Ground-state energy of a 1:2 mixture of vortices with Z = 1 and 2 in 2 dimensions

Classical vortices of the species P and Q, with charges Z = 1 and 2, fill a plane in the proportions 1:2. The pair energy is −Z_i Z_j ln r. A rigid background of charge density −1 neutralizes them, so a formula unit takes the area 5. Bound E₀, the infimum of the energy per formula unit PQ₂ over all periodic arrangements, with any cell.

Bounds are rounded outwards (lower ones down, upper ones up). Gaps and other differences come from the printed bounds.

Spread each charge over a disc of radius a. That can only lower the repulsions, and the smeared system's field energy is nonnegative. Undoing the self-energy and the change in the background's attraction leaves (Z²/2)(ln a − 1/4) − πZa²/4 per particle (Onsager, Lieb and Narnhofer). With one radius for all, the best area is ΣZ²/ΣZ = 9/5, so a = 0.7569 and E₀ ≥ −4.6282 (bounds use the unrounded a). It's better to let each cover just the background that it neutralizes, which gives Z²(½ ln a − 3/8):
species | a | bound per particle | number
P | 0.56419 | −0.6611825 | 1
Q | 0.79788 | −1.9515828 | 2
The sum is E₀ ≥ −4.56435.

Neutral crystals can coexist as thick slabs, and their energies add. The table gives Ewald energies per particle. It has the pure crystals and the best compounds tried (overall or for this composition), whose free parameters are tuned within a range.
formula | structure type | if unmixed | change | value, at most
P | triangular | – | – | −0.66055871
Q | triangular | – | – | −1.94908767
PQ₂ | double rows (b/a = 4.14) | −1.51957802 | 0.0049 | −1.51464600
PQ₂ | centred honeycomb | −1.51957802 | 0.013 | −1.50700590
PQ₂ | snub square | −1.51957802 | 0.014 | −1.50550082
P₂Q | double rows (b/a = 2.8) | −1.09006836 | 0.0040 | −1.08605654
P₂Q | centred honeycomb | −1.09006836 | 0.0043 | −1.08572536
P₄Q | squares in squares | −0.91826450 | 0.0016 | −0.91670891
The lowest combination with the right composition is P + 2 Q, with E ≤ −4.558734. This state is 0.005616 above the better smearing bound. Overlaps account (from unrounded values) for 1.4% (P–P) and 11.2% (Q–Q), and field energy for the rest.

More generally, replace each pair energy by a smooth h_ij(r) that is no larger. If the matrix of Fourier transforms ĥ_ij(k) is positive semidefinite, the sum of h over all pairs and self-pairs is a sum of squares over k, so keeping k = 0 alone gives E₀ ≥ [Σ n_i n_j ∫(h_ij − v_ij)/5 − Σ n_i h_ii(0)]/2, where n = 1, 2 and v_ij is the true pair energy. A semidefinite program takes h_ij as a Gaussian-smoothed pair energy plus a polynomial in r² times a Gaussian, and interval arithmetic verifies it. Its dual is the relaxed optimum, a set of neighbour shells (uncertified, and counted only above 0.02 neighbours) that no crystal need have. The uniform discs aren't among these functions, which is why a low degree can do worse. The table has the nearest shell of each kind of pair. Gaps are relative to ΣZ² = 9, the coupling of a formula unit.
method | P around P | Q around P | Q around Q | lower bound | gap | seconds (per Gaussian width)
one radius | – | – | – | −4.6282 | 0.77% | –
own radii | – | – | – | −4.56435 | 0.062% | –
degree 3 | 6.83 at 1.12 | 0.24 at 1.34 | 6.48 at 1.55 | −4.5727 | 0.16% | 0.5
degree 7 | 1.25 at 1.07 | 3.97 at 1.30 | 4.5 at 1.53 | −4.56023 | 0.017% | 0.8
degree 15 | 0.81 at 1.07 | 4.31 at 1.30 | 4.31 at 1.53 | −4.559477 | 0.0083% | 1.5
degree 25 | 0.74 at 1.07 | 4.37 at 1.30 | 4.28 at 1.53 | −4.559455 | 0.0080% | 4.0
So −4.559455 ≤ E₀ ≤ −4.558734. For comparison, P has 6 P around P at 1.07; Q has 6 Q around Q at 1.52.

Do the species mix? For one species with Z = 1 at density 1, the same method proves an energy ε of at least −0.6605588 per particle. By scaling, a fully separated state, whatever its crystals, has E ≥ Σ n Z²(ε + ¼ ln Z) ≥ −4.558735, and the pure crystals above give E ≤ −4.558734. No trial state here is below −4.558735, so the bounds only show that mixing saves at most 0.000721 per formula unit.